H₄³⁺ as a zigzag: a two-sided bound from Temple's inequality, with the next level bounded by Sturmians

An electron moves around these fixed nuclei, with positions (x, y, z) in bohr:
  1: charge 1 at (0.75, 0.258, 0)
  2: charge 1 at (0.3, −0.15, 0)
  3: charge 1 at (−0.3, 0.15, 0)
  4: charge 1 at (−0.75, −0.258, 0)
E is the ground-state energy. In atomic units, without the constant repulsion between the nuclei, H = −∇²/2 + V, where V is the sum over the nuclei of −(charge)/(distance from the nucleus). Write Δ for ∇².
A variational calculation with many Gaussians gives E ≈ −3.9152 (computed). It guides the search, but the proof does not rely on it. The task is to bound E from both sides, without a basis set. Proved bounds are rounded outwards at each step, and the window comes from the printed bounds.

Let E₁ be the next level among states that are even in z, as the lowest one is. On these states (H − E)(H − E₁) ≥ 0, as no level lies between. For a trial state with mean ⟨H⟩ < E₁ and variance σ² = ⟨H²⟩ − ⟨H⟩², that gives
  ⟨H⟩ − σ²/(E₁ − ⟨H⟩) ≤ E ≤ ⟨H⟩ (Temple's inequality).
E₁ may be replaced by a proved lower bound that is still above ⟨H⟩, but not by a variational estimate, which is too high. So first bound E₁ from below.

Let T = (k² − ∇²)/2. By the Birman–Schwinger principle, H has as many levels below −k²/2 as −kT⁻¹V has eigenvalues above k. For one nucleus of charge Z, that operator's eigenvalues are Z/n, and its eigenfunctions are the Sturmians of shell n, which are hydrogen-like orbitals that all have the exponent k. Keep the shells n ≤ N on each nucleus, and raise its other eigenvalues to Z/(N + 1). In the inner product ⟨f|T|g⟩, that gives
  −kT⁻¹V ≤ C + F,
where the number C is the sum of Z/(N + 1) over the nuclei, and F is the sum of Z(1/n − 1/(N + 1)) times the projection on each shell that is kept. F has finite rank, so its eigenvalues are those of a small matrix of the Sturmians' overlaps. These are polynomials times exponentials, such as (1 + kR) exp(−kR) for two 1s Sturmians a distance R apart. If C plus F's second largest eigenvalue on these states is at most k, then E₁ ≥ −k²/2. Each step tries one more shell on each group of nuclei, up to N = 3, and keeps the best if it gains enough. Here are the smallest such k, rounded up, as shells are added, where N is listed for the groups of nuclei {1, 4} and {2, 3}:
  N | size of the matrix | C | k | F's two largest eigenvalues | −k²/2, rounded down
  1, 1 | 4 | 2.000 | 2.54 | 1.056, 0.532 | −3.23
  2, 1 | 10 | 1.667 | 2.35 | 1.360, 0.680 | −2.77 (kept)
  1, 2 | 10 | 1.667 | 2.43 | 1.382, 0.755 | −2.96
  3, 1 | 22 | 1.500 | 2.3 | 1.529, 0.792 | −2.65
  2, 2 | 16 | 1.333 | 2.24 | 1.708, 0.902 | −2.51 (kept)
  3, 2 | 28 | 1.167 | 2.2 | 1.879, 1.027 | −2.42 (kept)
  2, 3 | 28 | 1.167 | 2.22 | 1.878, 1.046 | −2.47
One more step, not shown, raises the bound by less than 5% of its distance from the computed E, so it is not kept. At k = 2.2, the condition was verified in interval arithmetic, which proves E₁ ≥ −2.42.

Terms that are alike share a coefficient, and are written as sums:
  Σ is over all the nuclei
  Σ_A is over nuclei 1 and 4
  Σ_B is over nuclei 2 and 3
  Σ_K is over the pairs (1, 2) and (4, 3), 0.61 apart
  Σ_L is over the pair (2, 3), 0.67 apart
Inside a sum, a is the electron's distance from the first nucleus and b from the second. So |∇a| = 1 and Δa = 2/a, and c = ∇a·∇b is the cosine of the angle between the directions to the two nuclei. Also r² = x² + y² + z².

Now take ψ = P, with P a combination of Slater-like functions, so that Hψ = VP − ΔP/2. The variance is the mean square of Hψ/ψ − ⟨H⟩, the deviation of the local energy. The tables of regions show where that is large, but do not steer the search. Each round scans a fixed list of functions, with exponents and constants sized from the variational calculation, skipping any that are nearly combinations of those in use. Of the candidates that do not raise ⟨H⟩ too far, it keeps the one that gives the least σ². The others shown are sampled afterwards, favouring a low σ² or ⟨H⟩ but leaving out near-ties with the one kept. These rounds are only computed, and the last state is then treated rigorously.

Using the computed E, draw an exponent at random near 0.9√(−2E), and round it. Start with equal orbitals on all the nuclei, P = Σ(exp(−2.7a)).
Then ⟨H⟩ ≈ −3.74 and σ² ≈ 4.9. Temple's correction is about 4.9/1.3 ≈ 3.8.

Round 1. The variance comes from these regions:
  region | probability | share of σ² | mean deviation there
  within 0.2 of nucleus 1 or 4 | 4% | 53% | 6
  within 0.2 of nucleus 2 or 3 | 5% | 33% | 3
  in between | 85% | 14% | −0.4
  over 1 from every nucleus | 6% | under 0.5% | −0.5
Some of the candidates have these Laplacians:
  f = Σ_K(exp(−2.7a)/(2 + b)), Δf = Σ_K((−5.4/(a(2 + b)) + 7.29/(2 + b) − 2/(b(2 + b)²) + 5.4c/(2 + b)² + 2/(2 + b)³) exp(−2.7a)).
  f = Σ_L((a + b) exp(−1.35a − 1.35b)), Δf = Σ_L((2/a − 2.7(a + b)/a + 2/b − 2.7(a + b)/b − 5.4(1 + c) + 3.645(1 + c)(a + b)) exp(−1.35a − 1.35b)).
  f = Σ_K(exp(−1.35a − 2.7b)), Δf = Σ_K((−2.7/a − 5.4/b + 1.8225(5 + 4c)) exp(−1.35a − 2.7b)).
  f = exp(−2.7√(0.5 + r²)), Δf = (7.29r²/(0.5 + r²) + 2.7r²/((0.5 + r²)√(0.5 + r²)) − 8.1/√(0.5 + r²)) exp(−2.7√(0.5 + r²)).
With the coefficients that minimize σ² for each of the 89 candidates, the results include:
  function | its coefficient | ⟨H⟩ | σ²
  Σ_K(exp(−2.7a)/(2 + b)) | −1.0 | −3.808 | 4.29
  Σ_L((a + b) exp(−1.35a − 1.35b)) | 3.8 | −3.847 | 0.496
  Σ_K(exp(−1.35a − 2.7b)) | −0.56 | −3.740 | 4.66
  exp(−2.7√(0.5 + r²)) | 12 | −3.907 | 0.200
Keep exp(−2.7√(0.5 + r²)). Rounded, P = Σ(exp(−2.7a)) + 12 exp(−2.7√(0.5 + r²)).
Then ⟨H⟩ ≈ −3.91 and σ² ≈ 0.20. Temple's correction is about 0.20/1.5 ≈ 0.13.

Round 2. The variance comes from these regions:
  region | probability | share of σ² | mean deviation there
  within 0.2 of nucleus 1 or 4 | 2% | 40% | 0.8
  within 0.2 of nucleus 2 or 3 | 4% | 15% | −0.7
  in between | 85% | 45% | 0.02
  over 1 from every nucleus | 9% | under 0.5% | −0.01
Some of the candidates have these Laplacians:
  f = Σ_L(exp(−1.35a − 1.35b)), Δf = Σ_L((−2.7/a − 2.7/b + 3.645(1 + c)) exp(−1.35a − 1.35b)).
  f = Σ_K((a − b) exp(−2.7a)), Δf = Σ_K((2/a − 5.4(a − b)/a − 2/b + 5.4(c − 1) + 7.29(a − b)) exp(−2.7a)).
  f = Σ_B(exp(−10a)), Δf = Σ_B((100 − 20/a) exp(−10a)).
  f = Σ_K(exp(−1.35a − 1.35b)), Δf = Σ_K((−2.7/a − 2.7/b + 3.645(1 + c)) exp(−1.35a − 1.35b)).
  f = Σ_A(a exp(−10a)), Δf = Σ_A((2/a − 40 + 100a) exp(−10a)).
  f = Σ_K(exp(−0.54a − 2.16b)), Δf = Σ_K((−1.08/a − 4.32/b + 0.2916(17 + 8c)) exp(−0.54a − 2.16b)).
With the coefficients that minimize σ² for each of the 88 candidates, the results include:
  function | its coefficient | ⟨H⟩ | σ²
  Σ_L(exp(−1.35a − 1.35b)) | 1.1 | −3.904 | 0.166
  Σ_K((a − b) exp(−2.7a)) | 0.44 | −3.910 | 0.0443
  Σ_B(exp(−10a)) | 0.070 | −3.905 | 0.183
  Σ_K(exp(−1.35a − 1.35b)) | 2.4 | −3.912 | 0.103
  Σ_A(a exp(−10a)) | 0.69 | −3.907 | 0.178
  Σ_K(exp(−0.54a − 2.16b)) | 1.2 | −3.907 | 0.0755
Keep Σ_K((a − b) exp(−2.7a)). Rounded, P = Σ(exp(−2.7a)) + 8.6 exp(−2.7√(0.5 + r²)) + 0.44 Σ_K((a − b) exp(−2.7a)).
Then ⟨H⟩ ≈ −3.910 and σ² ≈ 0.044. Temple's correction is about 0.044/1.5 ≈ 0.029.

Round 3. The variance comes from these regions:
  region | probability | share of σ² | mean deviation there
  within 0.2 of nucleus 1 or 4 | 2% | 4% | −0.20
  within 0.2 of nucleus 2 or 3 | 5% | 21% | 0.05
  in between | 85% | 74% | 0.01
  over 1 from every nucleus | 8% | 1% | −0.05
Some of the candidates have these Laplacians:
  f = Σ_K((b² − a²) exp(−4b)), Δf = Σ_K((8a²/b − 24b − 16a² + 16ac + 16b²) exp(−4b)).
  f = exp(−4√(1 + r²)), Δf = (16r²/(1 + r²) + 4r²/((1 + r²)√(1 + r²)) − 12/√(1 + r²)) exp(−4√(1 + r²)).
  f = Σ_B(exp(−2.7a)/(0.5 + a)), Δf = Σ_B((−5.4/(a(0.5 + a)) + 7.29/(0.5 + a) − 2/(a(0.5 + a)²) + 5.4/(0.5 + a)² + 2/(0.5 + a)³) exp(−2.7a)).
  f = x² exp(−2.7√(0.5 + r²))/(0.5 + r²), Δf = (2/(0.5 + r²) − 18.9x²/((0.5 + r²)√(0.5 + r²)) − 14x²/(0.5 + r²)² + 7.29r²x²/(0.5 + r²)² + 13.5r²x²/((0.5 + r²)²√(0.5 + r²)) + 8r²x²/(0.5 + r²)³) exp(−2.7√(0.5 + r²)).
  f = r² exp(−2.7√(0.5 + r²)), Δf = (6 + 7.29r⁴/(0.5 + r²) + 2.7r⁴/((0.5 + r²)√(0.5 + r²)) − 18.9r²/√(0.5 + r²)) exp(−2.7√(0.5 + r²)).
With the coefficients that minimize σ² for each of the 87 candidates, the results include:
  function | its coefficient | ⟨H⟩ | σ²
  Σ_K((b² − a²) exp(−4b)) | 0.25 | −3.9133 | 0.0244
  exp(−4√(1 + r²)) | −18 | −3.9113 | 0.0401
  Σ_B(exp(−2.7a)/(0.5 + a)) | −0.087 | −3.9133 | 0.0174
  x² exp(−2.7√(0.5 + r²))/(0.5 + r²) | 3.2 | −3.9140 | 0.0153
  r² exp(−2.7√(0.5 + r²)) | 0.47 | −3.9112 | 0.0406
Keep x² exp(−2.7√(0.5 + r²))/(0.5 + r²). Rounded, P = Σ(exp(−2.7a)) + 9 exp(−2.7√(0.5 + r²)) + 0.4 Σ_K((a − b) exp(−2.7a)) + 3x² exp(−2.7√(0.5 + r²))/(0.5 + r²).
Then ⟨H⟩ ≈ −3.914 and σ² ≈ 0.016. Temple's correction is about 0.016/1.5 ≈ 0.011.

Round 4. The variance comes from these regions:
  region | probability | share of σ² | mean deviation there
  within 0.2 of nucleus 1 or 4 | 2% | 6% | −0.17
  within 0.2 of nucleus 2 or 3 | 4% | 29% | −0.06
  in between | 85% | 62% | 0.01
  over 1 from every nucleus | 9% | 3% | −0.06
Some of the candidates have these Laplacians:
  f = Σ_A(exp(−10a)), Δf = Σ_A((100 − 20/a) exp(−10a)).
  f = Σ_K((a² − b²) exp(−10a)), Δf = Σ_K((−60a + 20b²/a + 100a² − 100b² + 40bc) exp(−10a)).
  f = Σ_L((a² − b²) exp(−4a) + (b² − a²) exp(−4b)), Δf = Σ_L((−24a + 8b²/a + 16a² − 16b² + 16bc) exp(−4a) + (8a²/b − 24b − 16a² + 16ac + 16b²) exp(−4b)).
  f = Σ_L((a² − b²) exp(−10a) + (b² − a²) exp(−10b)), Δf = Σ_L((−60a + 20b²/a + 100a² − 100b² + 40bc) exp(−10a) + (20a²/b − 60b − 100a² + 40ac + 100b²) exp(−10b)).
With the coefficients that minimize σ² for each of the 86 candidates, the results include:
  function | its coefficient | ⟨H⟩ | σ²
  Σ_A(exp(−10a)) | −0.015 | −3.9142 | 0.0147
  Σ_K((a² − b²) exp(−10a)) | 0.054 | −3.9142 | 0.0144
  Σ_L((a² − b²) exp(−4a) + (b² − a²) exp(−4b)) | 0.21 | −3.9144 | 0.00711
  Σ_L((a² − b²) exp(−10a) + (b² − a²) exp(−10b)) | 0.086 | −3.9139 | 0.0108
Keep Σ_L((a² − b²) exp(−4a) + (b² − a²) exp(−4b)). Rounded, P = Σ(exp(−2.7a)) + 7.3 exp(−2.7√(0.5 + r²)) + 0.46 Σ_K((a − b) exp(−2.7a)) + 2.7x² exp(−2.7√(0.5 + r²))/(0.5 + r²) + 0.2 Σ_L((a² − b²) exp(−4a) + (b² − a²) exp(−4b)).
Then ⟨H⟩ ≈ −3.9144 and σ² ≈ 0.0072. Temple's correction is about 0.0072/1.5 ≈ 0.0048.

Round 5. The variance comes from these regions:
  region | probability | share of σ² | mean deviation there
  within 0.2 of nucleus 1 or 4 | 2% | 7% | 0.03
  within 0.2 of nucleus 2 or 3 | 5% | 16% | −0.06
  in between | 85% | 67% | 0.01
  over 1 from every nucleus | 8% | 10% | −0.07
Some of the candidates have these Laplacians:
  f = y² exp(−4√(1 + r²)), Δf = (2 + 16r²y²/(1 + r²) + 4r²y²/((1 + r²)√(1 + r²)) − 28y²/√(1 + r²)) exp(−4√(1 + r²)).
  f = Σ_L((a − b) exp(−2.7a) + (b − a) exp(−2.7b)), Δf = Σ_L((2/a − 5.4(a − b)/a − 2/b + 5.4(c − 1) + 7.29(a − b)) exp(−2.7a) + (−2/a + 2/b − 5.4(b − a)/b + 5.4(c − 1) + 7.29(b − a)) exp(−2.7b)).
  f = Σ_K(a exp(−2.7b)), Δf = Σ_K((2/a − 5.4a/b + 7.29a − 5.4c) exp(−2.7b)).
  f = y² exp(−2.7√(0.5 + r²))/(0.5 + r²), Δf = (2/(0.5 + r²) − 18.9y²/((0.5 + r²)√(0.5 + r²)) − 14y²/(0.5 + r²)² + 7.29r²y²/(0.5 + r²)² + 13.5r²y²/((0.5 + r²)²√(0.5 + r²)) + 8r²y²/(0.5 + r²)³) exp(−2.7√(0.5 + r²)).
  f = Σ_B(a exp(−4a)), Δf = Σ_B((2/a − 16 + 16a) exp(−4a)).
  f = Σ_B(a² exp(−2.7a)), Δf = Σ_B((6 − 16.2a + 7.29a²) exp(−2.7a)).
With the coefficients that minimize σ² for each of the 85 candidates, the results include:
  function | its coefficient | ⟨H⟩ | σ²
  y² exp(−4√(1 + r²)) | 5.2 | −3.9148 | 0.00537
  Σ_L((a − b) exp(−2.7a) + (b − a) exp(−2.7b)) | 0.083 | −3.9143 | 0.00689
  Σ_K(a exp(−2.7b)) | no gain (meaning under about 1%)
  y² exp(−2.7√(0.5 + r²))/(0.5 + r²) | 0.48 | −3.9146 | 0.00598
  Σ_B(a exp(−4a)) | 0.046 | −3.9143 | 0.00702
  Σ_B(a² exp(−2.7a)) | 0.058 | −3.9146 | 0.00663
Keep y² exp(−4√(1 + r²)). Rounded, P = Σ(exp(−2.7a)) + 7 exp(−2.7√(0.5 + r²)) + 0.47 Σ_K((a − b) exp(−2.7a)) + 2.8x² exp(−2.7√(0.5 + r²))/(0.5 + r²) + 0.23 Σ_L((a² − b²) exp(−4a) + (b² − a²) exp(−4b)) + 5y² exp(−4√(1 + r²)).
Then ⟨H⟩ ≈ −3.9147 and σ² ≈ 0.0054. Temple's correction is about 0.0054/1.5 ≈ 0.0036.
One more round still finds a gain, but only five rounds were planned, so stop here.

For the last state kept, integration with interval arithmetic on boxes, with separate bounds at the nuclei and far away, gives −3.91504 ≤ ⟨H⟩ ≤ −3.91443 and σ² ≤ 0.00549. Temple's correction is at most 0.00549/1.49 ≤ 0.00369, which proves −3.91873 ≤ E ≤ −3.91443, a window of 0.0043.